Two unequal rooms joined by one door

The hard box 0 < x < 27, 0 < y < 12 has a thin hard wall at x = 15, open for 0 < y < 11. Bound the lowest levels of the continuum −∇².

Bounds, including those on the lowest level's shift, are rounded outwards (lower ones down, upper ones up). Gaps, percentages and the shift come from the printed numbers.

Without the wall, the first levels are 97π²/11664 = 0.08208 and 145π²/11664 = 0.1227. With the door shut, the first is 41π²/3600 = 0.1124. At energy E, the mode sin qy with q = mπ/12 has κ = √(q² − E), and with unit value at the wall and zero at both ends, its slope drops there by D = κ(coth 15κ + coth 12κ).

Weinstein's method lowers the levels by relaxing ψ = 0 on the wall to the single condition ∫gψ dy = 0. Take g = 6 on (11, 11.25) and 1 on (11.25, 12), so that G = ∫g sin qy dy = [6 cos(11q) − 5 cos(45q/4) − cos(12q)]/q. At E = 0.0832:

m | κ | D | G | G²/D ≤
1 | 0.121083i | −0.01600 | 0.4139 | −10.70
2 | 0.4370 | 0.8740 | −0.808 | 0.75
3 | 0.7305 | 1.461 | 1.165 | 0.93
4 | 1.0067 | 2.013 | −1.466 | 1.07
5 | 1.277 | 2.554 | 1.700 | 1.14
6 | 1.544 | 3.088 | −1.855 | 1.12
7 | 1.810 | 3.620 | 1.925 | 1.03
8 | 2.0744 | 4.149 | −1.910 | 0.88
9 | 2.3385 | 4.677 | 1.811 | 0.71
10 | 2.602 | 5.204 | −1.636 | 0.52

The later terms add at most 2.24, for a total of at most −0.31. A negative total means that the constraint removes the one level below E, so λ₁ ≥ 0.0832. From above, let ψ solve −∇²ψ = Eψ in each room. Across the door it is piecewise linear, with 0 at the ends and 3 at 5.5 and 1 at 10.5. Its transform is F = [52/55 sin(11q/2) + 8/5 sin(21q/2) − 2 sin(11q)]/q². At E = 0.0848:

m | κ | D | F | F²D ≤
1 | 0.12752i | −0.04022 | 15.057 | −9.118
2 | 0.43515 | 0.8703 | 0.413 | 0.149
3 | 0.7294 | 1.459 | −1.3123 | 2.513
4 | 1.006 | 2.012 | −0.311 | 0.195
5 | 1.276 | 2.552 | 0.173 | 0.077
6 | 1.5436 | 3.087 | 0.623 | 1.199
7 | 1.8093 | 3.619 | −0.5643 | 1.153
8 | 2.074 | 4.148 | 0.208 | 0.180
9 | 2.338 | 4.676 | −0.300 | 0.421
10 | 2.6017 | 5.203 | 0.4442 | 1.027

The later terms add at most 1.968, for a total of at most −0.236. This has the sign of ∫|∇ψ|² − Eψ², so λ₁ ≤ 0.0848. With several functions of each kind the sums become matrices, whose negative eigenvalues count the levels. The first row below starts afresh, with a constant g on each piece of wall and a single hat function in each door, and later rows subdivide these, most finely near the wall's tips.

functions g, ψ | λ₁ | λ₂ | λ₃ | λ₄ | λ₁'s gap/shift | time
1, 1 | 0.0829 to 0.0866 | 0.1228 to 0.1233 | 0.1910 to 0.1936 | 0.2853 to 0.2865 | 13% | 0.1 s
3, 3 | 0.0832 to 0.0847 | 0.1228 to 0.1231 | 0.1912 to 0.1924 | 0.2853 to 0.2862 | 5.2% | 0.1 s
6, 7 | 0.08330 to 0.08350 | 0.1228 to 0.1229 | 0.1912 to 0.1915 | 0.2853 to 0.2855 | 0.69% | 0.2 s
13, 15 | 0.083316 to 0.083340 | 0.1228 to 0.1229 | 0.1913 to 0.1914 | 0.2853 to 0.2854 | 0.083% | 0.2 s

The shift of λ₁ from the shut room is 0.02906 to 0.02909, and the table divides by the first. That is 96% of what removing the wall would give, with 92% of it open.